Temple and Schur bounds for Fe₃ as a sulfide-bridged linear trimer

All 3 sites are Fe²⁺ (s = 2). H = Σ J Sᵢ·Sⱼ over 3 bonds (model values, cm⁻¹):
J = 110 on 2–3
J = 100 on 1–3
J = 50 on 1–2
Bound E(S), the lowest energy of total spin S, and find the ground state's spin.

Bounds are rounded outwards (lower ones down, upper ones up), and the squared elements w and the terms of Schur's sum are rounded up. Errors and differences come from the printed numbers.

With S(…) summing spins, H is H₀ = 50 S₁·S₂ + 100 S(1,2)·S₃ plus V = 10 S₂·S₃. If S(1,2) has spin a, H₀ has Kambe's levels ε = −25 a(a+1) + 50 S(S+1) − 600. Also 10 S₂·S₃ ≥ −10×2×(2 + 1) = −60.

By Weyl, a sector's nth level is at least its nth ε − 60; ρ is this bound for n = 2. Its first Kambe state has ⟨H⟩ = η ≥ E, where each bond of V adds J × projection factors × the dot product of the groups it joins. V's squared elements w to other states follow from 6j symbols, and only nonzero ones are listed. Temple gives E ≥ η − Σw/(ρ − η) if η < ρ. The Schur complement gives E ≥ L if L < ρ and Σ w/(ε − 60 − L) ≤ η − L.

S = 2, 5 multiplets: a = 4 at ε = −800, 3 at −600, 2 at −450, 1 at −350, …
  η = −800 + 10×(1/2)×(−10) = −850, and ρ = −660.
  To a = 3 at −600: w = 10²×9/7 < 128.6
  Temple: E ≥ −850 − 128.6/190 ≥ −850.677.
  Schur: L = −850.675 works, as 128.6/190.675 ≤ 0.6745 ≤ 0.675.

S = 1, 3 multiplets: a = 3 at ε = −800, 2 at −650, 1 at −550.
  η = −800 + 10×(1/2)×(−8) = −840, and ρ = −710.
  To a = 2 at −650: w = 10²×8/5 = 160
  Temple: E ≥ −840 − 160/130 ≥ −841.231.
  Schur: L = −841.22 works, as 160/131.22 ≤ 1.2194 ≤ 1.22.

Diagonalization certifies −850.58571 ≤ E(2) ≤ −850.58570. Errors from that upper end, relative to η − E ≈ −850 + 850.5857 = 0.5857, with Schur and Ritz keeping the lowest Kambe states exactly:
  Weyl: ≥ −860 (1607%)
  Temple: ≥ −850.677 (16%)
  1 state: ≥ −850.675 (15%), ≤ −850 (100%)
  2 states: ≥ −850.58608 (0.065%), ≤ −850.5828 (0.50%)
  3 states: ≥ −850.58571 (<0.01%), ≤ −850.58569 (<0.01%)
Second-order perturbation theory, −850 − 128.6/200 ≈ −850.643, is too low by 9.8% of η − E.

For other spins Weyl gives E(0) ≥ −810 from a = 2, E(3) ≥ −560 from a = 4, E(4) ≥ −160 from a = 4, and no less for the rest. So S = 2 is lowest, by between −841.22 + 850.5857 = 9.3657 and −840 + 850.58571 = 10.58571 cm⁻¹.